Closed-form bounds for a benzenoid C₃₄H₂₀ hydrocarbon of eight rings in the Hubbard model

The molecule is C₃₄H₂₀, with the SMILES c1ccc2c(c1)ccc1ccc3ccc4ccc5ccc6ccc7ccccc7c6c5c4c3c12. Its 34 carbons, numbered in that order, have one π orbital each, and the 41 bonds are 1–2–3–4–5–6, 7–8–…–34, 1–6, 4–34, 5–7, 9–34, 12–33, 15–32, 18–31, 21–30 and 24–29. The Hamiltonian is H = −t Σ hᵢⱼ + U Σ nᵢ↑nᵢ↓, where hᵢⱼ = Σσ (c†ᵢσ cⱼσ + h.c.) hops along a bond. Here t = 1 and U = 12, so energies are in units of t.

We bracket E₀, the lowest energy of this finite lattice model with 34 π electrons, from the bond graph and its spectrum. Working figures are rounded, while bounds come from interval arithmetic.

Bounds are rounded outwards (lower ones down, upper ones up), and working figures to the nearest. Gaps and percentages come from the printed bounds.

The graph is bipartite, with the 17 atoms 1, 3, 5, 8, 10, 12, 14, 16, 18, 20, 22, 24, 26, 28, 30, 32 and 34 on one sublattice and 17 on the other, so by Lieb's theorem the ground state has spin 0. Its adjacency matrix A has no zero eigenvalues, and the eigenvalues are ±x, where y = x² solves y¹⁷ − 41y¹⁶ + 758y¹⁵ − … − 3025 = 0. So x = 2.6141, 2.4520, 2.2425, 2.0363, 1.8463, 1.6632, 1.5080, 1.4621, 1.3725, 1.2520, 1.1970, 1.0698, 0.8716, 0.7681, 0.6744, 0.5338 and 0.5234. Dropping the repulsion gives E₀ ≥ −2Σx ≥ −48.175.

At half filling the repulsion equals 6Σ(nᵢ − 1)². Give each atom all of its repulsion and half of each hop. Its d neighbours act as one orbital with hopping √d/2, so that star's lowest energy is 3 − √(9 + d). With 20 of degree 2 and 14 of degree 3, E₀ ≥ −20×0.3167 − 14×0.4642 = −12.8328.

Langer and Mattis's bound splits H − 102 by spin, into two copies of Tσ + 3Σsᵢ(nᵢσ − ½), where Tσ is one spin's hopping and sᵢ = 2nᵢ,−σ − 1 = ±1 is conserved. With s the diagonal matrix of those signs, each is at least −½tr√(A² + 9 − 3(As + sA)). Changing sign on one sublattice reverses only the last term, so by concavity it can be dropped:
E₀ ≥ 102 − tr√(A² + 9) ≈ 102 − 2(3.9791 + 3.8746 + 3.7455 + 3.6258 + 3.5226 + 3.4302 + 3.3577 + 3.3373 + 3.2991 + 3.2508 + 3.2300 + 3.1850 + 3.1240 + 3.0968 + 3.0749 + 3.0471 + 3.0453) = −12.4516, and the certified bound is E₀ ≥ −12.452.

Counting closed walks avoids the eigenvalues. From tr A² = 82, Jensen's inequality gives E₀ ≥ 102 − 34√(41/17 + 9) ≥ −12.857. The graph has 41 bonds, 62 two-bond paths, 96 three-bond paths, 14 three-armed stars and eight 6-cycles, so tr A⁴ = 2×41 + 4×62 = 330 and tr A⁶ = 2×41 + 12×62 + 6×96 + 12×14 + 12×8 = 1666. The Gauss rule with these moments of y = x² has nodes at the roots of 281y² − 1849y + 1732, 1.1312 and 5.4489, with weights 23.9160 and 10.0840. It can only overestimate √(y + 9), whose fourth derivative is negative, so E₀ ≥ −12.455, which recovers 99% of the 0.405 that Jensen lost.

For upper bounds, let the two spins fill the negative levels of −A with opposite staggered potentials ±Δ. At Δ = 5.8, with ω = √(x² + Δ²), each eigenvalue ±x contributes −x²/ω to the hopping energy and Δ/ω to the total staggered moment.

x | eigenvalues | ω | x²/ω | Δ/ω
2.6141 | 2 | 6.3619 | 1.0741 | 0.9117
2.4520 | 2 | 6.2970 | 0.9548 | 0.9211
2.2425 | 2 | 6.2184 | 0.8087 | 0.9327
2.0363 | 2 | 6.1471 | 0.6745 | 0.9435
1.8463 | 2 | 6.0868 | 0.5600 | 0.9529
1.6632 | 2 | 6.0338 | 0.4585 | 0.9613
1.5080 | 2 | 5.9928 | 0.3795 | 0.9678
1.4621 | 2 | 5.9814 | 0.3574 | 0.9697
1.3725 | 2 | 5.9602 | 0.3161 | 0.9731
1.2520 | 2 | 5.9336 | 0.2642 | 0.9775
1.1970 | 2 | 5.9222 | 0.2419 | 0.9794
1.0698 | 2 | 5.8978 | 0.1941 | 0.9834
0.8716 | 2 | 5.8651 | 0.1295 | 0.9889
0.7681 | 2 | 5.8506 | 0.1008 | 0.9914
0.6744 | 2 | 5.8391 | 0.0779 | 0.9933
0.5338 | 2 | 5.8245 | 0.0489 | 0.9958
0.5234 | 2 | 5.8236 | 0.0470 | 0.9959

The hopping energy is −13.3758, and the moment per atom is m = 0.96702. Each atom's double occupancy is (1 − mᵢ²)/4, and uneven moments only lower the total, so this spin-density wave's repulsion is at most 102(1 − m²) ≈ 6.6170, and E₀ ≤ −6.758. A self-consistent unrestricted determinant reaches −6.762.

A product of singlets puts the six-electron ground state on the hexagons {1, 2, 3, 4, 5, 6}, {9, 10, 11, 12, 33, 34}, {15, 16, 17, 18, 31, 32} and {21, 22, 23, 24, 29, 30} (at most −1.3998 each) and the two-electron one on 7–8, 13–14, 19–20, 25–26 and 27–28 (6 − √40 = −0.32456 each). The other 12 bonds average to zero, so E₀ ≤ −7.221.

With the product of singlets, −12.452 ≤ E₀ ≤ −7.221, a gap of 72% of that state's binding energy from separate atoms. Redoing the closed-form constructions at other U, with Δ retuned (to 0, the free determinant, for U ≤ 2), gives:

U | E₀ ≥ | ≤ spin-density wave | ≤ product of singlets | gap to the best of these
0.5 | −44.161 | −43.924 | −37.928 | 0.54%
1 | −40.605 | −39.674 | −34.212 | 2.3%
2 | −34.690 | −31.174 | −27.817 | 11%
4 | −26.346 | −18.779 | −18.816 | 40%
8 | −17.153 | −10.004 | −10.553 | 63%
16 | −9.690 | −5.092 | −5.472 | 77%